The equation of state of the spinless t–V model on a chain with triangles, pentagons and four sites per cell

Spinless fermions move on an infinite one-dimensional lattice with sites A, B, C and D in each cell. Each cell's bonds, with the far end's cell offset in brackets, are of four types:
  α: A–B, A–C(1)
  β: B–C
  γ: B–D, C–D
  δ: D–D(1)
Coordination numbers are 2 for A, 3 for B and C, and 4 for D.

  H = Σ_bonds [−t T_ij + V n_i n_j],

with T_ij = c†_i c_j + h.c. and n_i = c†_i c_i. Here t = 1 and V = −0.5. Let e(n) be the ground-state energy per site at n fermions per site. What do bounds on it prove about the chemical potential, the charge gap at n = 1/4 and phase separation?

Bounds are rounded outwards (lower ones down, upper ones up), and the lines' intercepts down. Percentages come from the printed numbers.

Lower bounds come from Anderson's argument. In a symmetry-averaged state equivalent terms have equal means, so one cell of H − μ Σ n_i has the same mean as any cluster operator h with the same total coefficient for each type of term. That mean is at least the lowest level of h over all particle numbers. The equivalent sites are B ~ C. The coefficients are optimized on the sites A0 B0 C0 D0 C1 D1, and then on D0 A1 B1 C1 D1 A2 B2 C2 D2 B3 C3 D3 D4, there with T_ij and n_i n_j allowed on further pairs, in 4 s a point. Sites are named by position, so B1 is site B of cell 1. Upper bounds are from matrix-product states of bond dimension up to 56. The gap between the two is given relative to the energy that the upper bound gains over uncorrelated sites, filled at random.

At n = 1/4, with sites numbered from 1 as listed, the coefficients on six sites, at μ = −1.57, round to
  h = −1.15 T_12 − 0.85 T_15 − T_23 − 0.8 T_24 − 0.85 T_34 − 0.35 T_56 − T_46 − 0.66 n_1 n_2 − 0.34 n_1 n_5 − 0.5 n_2 n_3 − 0.84 n_2 n_4 − 0.7 n_3 n_4 + 0.54 n_5 n_6 − 0.5 n_4 n_6 + 1.57 n_1 + 1.58 n_2 + 1.15 n_3 + 0.41 n_5 + 1.17 n_4 + 0.4 n_6.
With 0, 1, 2, … fermions the lowest levels are about 0.00, −1.020, −1.018, −1.013, 0.07, 1.38, 3.28. The proved minimum gives e ≥ [−1.0197 − 1.57]/4 ≥ −0.6475. A separate certificate, not shown, has less rounded coefficients, and its own minimum over all particle numbers gives −0.6470.

The table's other lower bounds, including all those on 13 sites, come from separate certificates that are not shown. Unless stated otherwise, what follows uses the better lower bound in each row. Each certificate holds at every density, as a line of slope μ below e(n).
n | lower bound, 6 sites | lower bound, 13 sites | upper bound | uncorrelated sites | gap | the better bound's line
1/8 | −0.4046 | −0.3701 | −0.3634 | −0.0117 | 1.9% | −0.0786 − 2.332n
1/4 | −0.6470 | −0.6176 | −0.6135 | −0.0469 | 0.72% | −0.1979 − 1.679n
3/8 | −0.8352 | −0.7893 | −0.7777 | −0.1055 | 1.7% | −0.3506 − 1.17n
1/2 | −1.0037 | −0.9197 | −0.9140 | −0.1875 | 0.78% | −0.6297 − 0.58n
7/12 | −1.0175 | −0.9380 | −0.9266 | −0.2552 | 1.7% | −0.847 − 0.156n
5/8 | −1.0145 | −0.9427 | −0.9291 | −0.2930 | 2.1% | −0.9109 − 0.051n
3/4 | −0.9461 | −0.9136 | −0.9019 | −0.4219 | 2.4% | −1.2339 + 0.427n
5/6 | −0.8808 | −0.8710 | −0.8614 | −0.5208 | 2.8% | −1.3652 + 0.593n
7/8 | −0.8481 | −0.8424 | −0.8361 | −0.5742 | 2.4% | −1.4891 + 0.739n
Exactly, e(0) = 0 and e(1) = −0.75.

Since e is convex, its slopes on either side of n lie between those of any chords to a lower and a higher density. The best chords give:
  n = 1/8: μ ≥ (−0.3701 − 0)/0.125 ≥ −2.97 and μ ≤ (−0.6135 + 0.3701)/0.125 ≤ −1.94
  n = 1/4: μ ≥ (−0.6176 + 0.3634)/0.125 ≥ −2.04 and μ ≤ (−0.7777 + 0.6176)/0.125 ≤ −1.28
  n = 3/8: μ ≥ (−0.7893 + 0.6135)/0.125 ≥ −1.41 and μ ≤ (−0.9140 + 0.7893)/0.125 ≤ −0.99
  n = 1/2: μ ≥ (−0.9197 + 0.7777)/0.125 ≥ −1.14 and μ ≤ (−0.9266 + 0.9197)/(1/12) ≤ −0.08
  n = 7/12: μ ≥ (−0.9380 + 0.9140)/(1/12) ≥ −0.29 and μ ≤ (−0.9291 + 0.9380)/(1/24) ≤ 0.22
  n = 5/8: μ ≥ (−0.9427 + 0.9140)/0.125 ≥ −0.23 and μ ≤ (−0.9019 + 0.9427)/0.125 ≤ 0.33
  n = 3/4: μ ≥ (−0.9136 + 0.9291)/0.125 ≥ 0.12 and μ ≤ (−0.8361 + 0.9136)/0.125 ≤ 0.62
  n = 5/6: μ ≥ (−0.8710 + 0.9019)/(1/12) ≥ 0.37 and μ ≤ (−0.75 + 0.8710)/(1/6) ≤ 0.73
  n = 7/8: μ ≥ (−0.8424 + 0.9019)/0.125 ≥ 0.47 and μ ≤ (−0.75 + 0.8424)/0.125 ≤ 0.74
The charge gap at n = 1/4, the jump of the slope, is at most −1.28 + 2.04 = 0.76. Chords cannot show that it is positive.

If two densities coexist, e is linear between them. That rules out these pairs, and any that enclose them:
  0 and 1/4: mixed with weights 1/2 and 1/2, they have energy at least −0.3088, but e(1/8) ≤ −0.3634;
  1/8 and 3/8: mixed with weights 1/2 and 1/2, they have energy at least −0.5797, but e(1/4) ≤ −0.6135;
  1/4 and 1/2: mixed with weights 1/2 and 1/2, they have energy at least −0.7687, but e(3/8) ≤ −0.7777;
  3/8 and 7/12: mixed with weights 2/5 and 3/5, they have energy at least −0.8786, but e(1/2) ≤ −0.9140;
  1/2 and 3/4: mixed with weights 1/2 and 1/2, they have energy at least −0.9167, but e(5/8) ≤ −0.9291;
  5/8 and 5/6: mixed with weights 2/5 and 3/5, they have energy at least −0.8997, but e(3/4) ≤ −0.9019;
  3/4 and 1: mixed with weights 1/2 and 1/2, they have energy at least −0.8318, but e(7/8) ≤ −0.8361.

At a given μ the density minimizes e − μn. A line a + sn and a trial value Φ of e − μn then require a + (s − μ)n ≤ Φ.
  At μ = −1.7 the state with n = 1/4 reaches −0.1885, so n ≥ (−0.1885 + 0.0786)/(−2.332 + 1.7) ≥ 0.17 and n ≤ (−0.1885 + 0.3506)/(−1.17 + 1.7) ≤ 0.31.
  At μ = −1.1 the state with n = 3/8 reaches −0.3652, so n ≥ (−0.3652 + 0.1979)/(−1.679 + 1.1) ≥ 0.28 and n ≤ (−0.3652 + 0.6297)/(−0.58 + 1.1) ≤ 0.51.
  At μ = −0.5 the state with n = 1/2 reaches −0.6640, so n ≥ (−0.6640 + 0.3506)/(−1.17 + 0.5) ≥ 0.46 and n ≤ (−0.6640 + 0.8470)/(−0.156 + 0.5) ≤ 0.54.
  At μ = 0.1 the state with n = 5/8 reaches −0.9916, so n ≥ (−0.9916 + 0.8470)/(−0.156 − 0.1) ≥ 0.56 and n ≤ (−0.9916 + 1.2339)/(0.427 − 0.1) ≤ 0.75.